Seven pairs in 14 random-matrix levels, with constant pairing

A grain has 14 twofold levels at ε₁, …, ε₁₄ = 0, 1.2, 1.8, 3.3, 4, 4.9, 6.4, 6.9, 8.3, 10.5, 11.2, 12.2, 12.8, 13. With b_i† creating a pair in level i and n_i = b_i†b_i = 0 or 1, H = Σ 2ε_i n_i − Σ G_ij b_i†b_j, where G_ij = 0.5 for all i and j. Bound the lowest energy E of 14 electrons that are all paired (3,432 states).

Bounds are rounded outwards (lower ones down, upper ones up). Gaps come from the printed numbers.

The best single filling of seven levels gives E ≤ 43.2 − 3.5 = 39.7. Second-order perturbation theory lowers that by 0.5²/1 + 0.5²/3.8 + 0.5²/4 + 0.5²/5.8 + … (49 terms) ≈ 1.197, to 38.503, which the bounds below show to be over E. ⟨H⟩ is linear in the positive matrix P_ij = ⟨b_i†b_j⟩ of trace 7, and a single pair's energies are ≥ −1.25, 1.57, 3.18, 5.92, …, so E ≥ 7·(−1.25) = −8.75. Yang's cap of 7·8/14 = 4 on P's eigenvalues gives E ≥ 4·(−1.25) + 3·1.57 ≥ −0.29.

Projected BCS gives E ≤ 37.203 and diagonalization gives E ≤ 37.080, a gain of 2.62 on the single filling, and gaps are shares of that. Minimizing ⟨H⟩ under more and more conditions that every state obeys (⪰ 0 marks a Gram matrix) gives lower bounds:
(1) P ⪰ 0, ⟨n_i⟩ ≤ 1 and Σ⟨n_i⟩ = 7 (105 moments, 40 ms): E ≥ 9.767, gap 1042%. This optimum has |P(1,2)| = 1.00, above √((1 − ⟨n₁⟩)(1 − ⟨n₂⟩)) = √((1 − 1.00)(1 − 1.00)), which (2) forbids.
(2) Holes, ⟨b_i b_j†⟩ ⪰ 0 (105 moments, 40 ms): E ≥ 35.949, gap 43%.
(3) Positive density matrices for all 91 sets of two levels (196 moments, 0.3 s): E ≥ 35.949, no gain to these digits.
(4) ⟨n_i n_j⟩ ⪰ 0 and Σ_j ⟨n_i n_j⟩ = 7⟨n_i⟩ (196 moments, 0.3 s): E ≥ 36.920, gap 6.1%. This optimum violates (5), with the eigenvalue −0.021 at k = 7.
(5) The 28 matrices ⟨m b_i†b_j + (1 − m) b_j b_i†⟩ ⪰ 0, with m = n_k or 1 − n_k and i, j ≠ k (196 moments, 0.4 s): E ≥ 36.923, gap 6.0%.
(6) Both halves of (5) separately, with Σ_(k≠i,j) ⟨n_k b_i†b_j⟩ = 6 P_ij for i ≠ j (1,288 moments, 2 s): E ≥ 36.946, gap 5.1%.
At (5), dropping (2) gives 36.847, (3) gives 36.053 and (4) gives 36.555.

Some of the moments at some of these optima (uncertified), beside the trial states':
optimum | (1) | (2) | (4) | (6) | projected BCS | diagonalization
⟨n₁⟩ | 1.00 | 0.96 | 0.98 | 0.98 | 0.98 | 0.98
⟨n₄⟩ | 1.00 | 0.87 | 0.95 | 0.95 | 0.95 | 0.95
⟨n₅⟩ | 1.00 | 0.82 | 0.93 | 0.93 | 0.93 | 0.93
⟨n₆⟩ | 0.96 | 0.68 | 0.88 | 0.88 | 0.88 | 0.89
⟨n₇⟩ | 0.34 | 0.52 | 0.64 | 0.64 | 0.65 | 0.65
⟨n₈⟩ | 0.26 | 0.48 | 0.39 | 0.38 | 0.38 | 0.38
⟨n₉⟩ | 0.15 | 0.41 | 0.13 | 0.14 | 0.13 | 0.13
⟨n₁₀⟩ | 0.08 | 0.12 | 0.05 | 0.05 | 0.05 | 0.05
⟨n₁₁⟩ | 0.06 | 0.09 | 0.04 | 0.04 | 0.04 | 0.04
⟨n₁₄⟩ | 0.04 | 0.05 | 0.02 | 0.02 | 0.02 | 0.02
P(7,1) | 0.58 | 0.13 | 0.07 | 0.07 | 0.07 | 0.07
P(7,6) | 0.57 | 0.39 | 0.16 | 0.17 | 0.18 | 0.17
P(7,8) | 0.30 | 0.50 | 0.42 | 0.39 | 0.33 | 0.36
P(7,9) | 0.23 | 0.46 | 0.22 | 0.22 | 0.22 | 0.22
P(7,14) | 0.12 | 0.15 | 0.08 | 0.09 | 0.09 | 0.08
P's top eigenvalue | 7.00 | 2.82 | 1.78 | 1.78 | 1.74 | 1.73

In all, E is 36.946 to 37.080, with the lower bound from step (6), whose own certificate isn't printed. Other sectors are bounded by separate runs of step (6) and of the trial states. A single electron added to level 8 blocks it and brings ε = 6.9, for an energy of 45.254 to 45.298, while 7 pairs have 36.946 to 37.080 and 8 have 50.866 to 50.970. The first minus the mean of the other two, an odd–even difference, is 1.229 to 1.392, so an unpaired electron in this level costs energy.